Enclosing the natural occupation numbers of benzoyl chloride

Benzoyl chloride, C₇H₅ClO, has the SMILES ClC(=O)c1ccccc1, whose order numbers its heavy atoms. It is held planar, with these (y, z) in Å: Cl1 (1.27, 3.27), C2 (−0.25, 2.32), O3 (−1.30, 2.90), C4 (−0.07, 0.85), C5 (1.18, 0.22), C6 (1.26, −1.17), C7 (0.10, −1.94), C8 (−1.16, −1.32), C9 (−1.24, 0.07). Hydrogens lie on the outer bisectors, with C–H = 1.09 Å. Ĥ is the Coulomb Hamiltonian of 8 of its 10 valence π electrons (64 electrons in all are frozen) in 8 orbitals: π₂² π₃² π₄² π₅² of Hartree–Fock (RHF) in 6-31G, and the 4 virtual π combinations closest to the STO-3G space. Its rounded integrals define a finite-basis problem, not the continuum one. Energies are in mEh, with totals counted from E(RHF) = −802.179 Eh. The Fock levels are π₂ −523 (16% each on C6 and C7), π₃ −464 (83% on Cl1), π₄ −369 (32% on C4), π₅ −363 (27% each on C6 and C9), π₆ 122 (28% on C2), π₇ 208 (27% on C9), π₈ 265 (29% on C2) and π₉ 439 (19% on C4). Percentages are uncertified weights of orbitals on atoms and, below, of vectors in excitations i → a of the RHF determinant (only the largest are listed).

ψ is the lowest of 1764 ¹A′ states (in Cs), and n₁ ≥ … ≥ n₈ are the eigenvalues of its spin-summed one-electron density matrix. Given sharp floors L under its energy and β under the next level, bound them from the energies E and occupations of trial states φ: Ritz vectors in the Hartree–Fock determinant's Krylov spaces. Bounds are rounded outwards. Widths are taken from the printed bounds; other table entries, intermediate steps and diagnostics use unrounded values.

As an exception, sums of occupations come from their rounded bounds. The margin (±) from Weyl's inequality is rounded up.

The second ¹A′ level (46% π₅ → π₆), rounded down, is β = 159. A verified Cholesky factorization of Ĥ − β plus a rank-one term proves that only ψ lies below it (this step needs the whole matrix, and is not timed below). A converged Temple bound gives L ≈ −69.4894. By Eckart, the angle between φ and ψ has sin²θ ≤ (E − L)/(β − L). Half of any orbital's occupation is a probability, sin²α, and no measurement separates two states by more than their angle, so α moves by at most θ. By min–max this holds for each n_k.

Krylov 4 lies 0.55263 above L, so θ ≤ arcsin √(0.55263/228.489) ≈ 0.04920. Its n₅ = 0.0752 has α = 0.1951, so ψ's lies between 2 sin²(0.1951 − θ) and 2 sin²(0.1951 + θ), in [0.042, 0.118]. Its n₄ = 1.9222 has α = 1.3723, so ψ's lies between 2 sin²(1.3723 − θ) and 2 sin²(1.3723 + θ), in [1.879, 1.956]. Weyl's inequality with the trace distance gives only n₅ = 0.0752 ± 0.0984, which does not even prove it positive. The last column divides by the uncertified true n₅ = 0.0780.
φ | dimension | ms to find φ | E − L | θ ≤ | true θ (uncertified) | n₄ of φ | of ψ | n₅ of φ | of ψ | width/n₅
RHF | 1 | <0.1 | 69.5 | 0.585 | 0.31 | 2 | [1.391, 2] | 0 | [0, 0.609] | 7.8
Krylov 2 | 2 | 6 | 10.5 | 0.217 | 0.13 | 1.9547 | [1.741, 2] | 0.0423 | [0, 0.252] | 3.2
Krylov 4 | 4 | 13 | 0.553 | 0.0492 | 0.028 | 1.9222 | [1.879, 1.956] | 0.0752 | [0.042, 0.118] | 0.97
Krylov 6 | 6 | 19 | 0.0486 | 0.0146 | 0.0099 | 1.9196 | [1.907, 1.931] | 0.0784 | [0.067, 0.091] | 0.31
Krylov 8 | 8 | 25 | 0.00631 | 0.00526 | 0.0035 | 1.9201 | [1.9159, 1.9242] | 0.0782 | [0.0741, 0.0824] | 0.11
Krylov 12 | 12 | 36 | 8.76×10⁻⁵ | 0.000620 | 0.00042 | 1.9203 | [1.91978, 1.92076] | 0.0780 | [0.07756, 0.07853] | 0.012

With Krylov 12's θ ≤ 0.000620:
occupation | φ's natural orbital | in φ | α | in ψ
n₁ | 96% π₃ | 1.99501 | 1.52084 | [1.99488, 1.99514]
n₂ | 96% π₂ | 1.96616 | 1.44035 | [1.96584, 1.96649]
n₃ | 96% π₄ | 1.92346 | 1.37390 | [1.92298, 1.92394]
n₄ | 97% π₅ | 1.92027 | 1.36979 | [1.91978, 1.92076]
n₅ | 82% π₇ | 0.07804 | 0.19885 | [0.07756, 0.07853]
n₆ | 52% π₆ | 0.07719 | 0.19774 | [0.07671, 0.07767]
n₇ | 78% π₉ | 0.03042 | 0.12364 | [0.03011, 0.03073]
n₈ | 52% π₈ | 0.00944 | 0.06877 | [0.00927, 0.00962]

The weak occupations, from n₅ on, add up to [0.1936, 0.1966], while 8 less the others gives [0.1936, 0.1966]. Between 0.02 and 1.98, a common rule for choosing active orbitals, lie n₂ to n₇, and provably no others. Lowering L by 0.1 would widen n₅ to [0.062, 0.096], by 1 to [0.035, 0.138] and by 10 to [0, 0.311].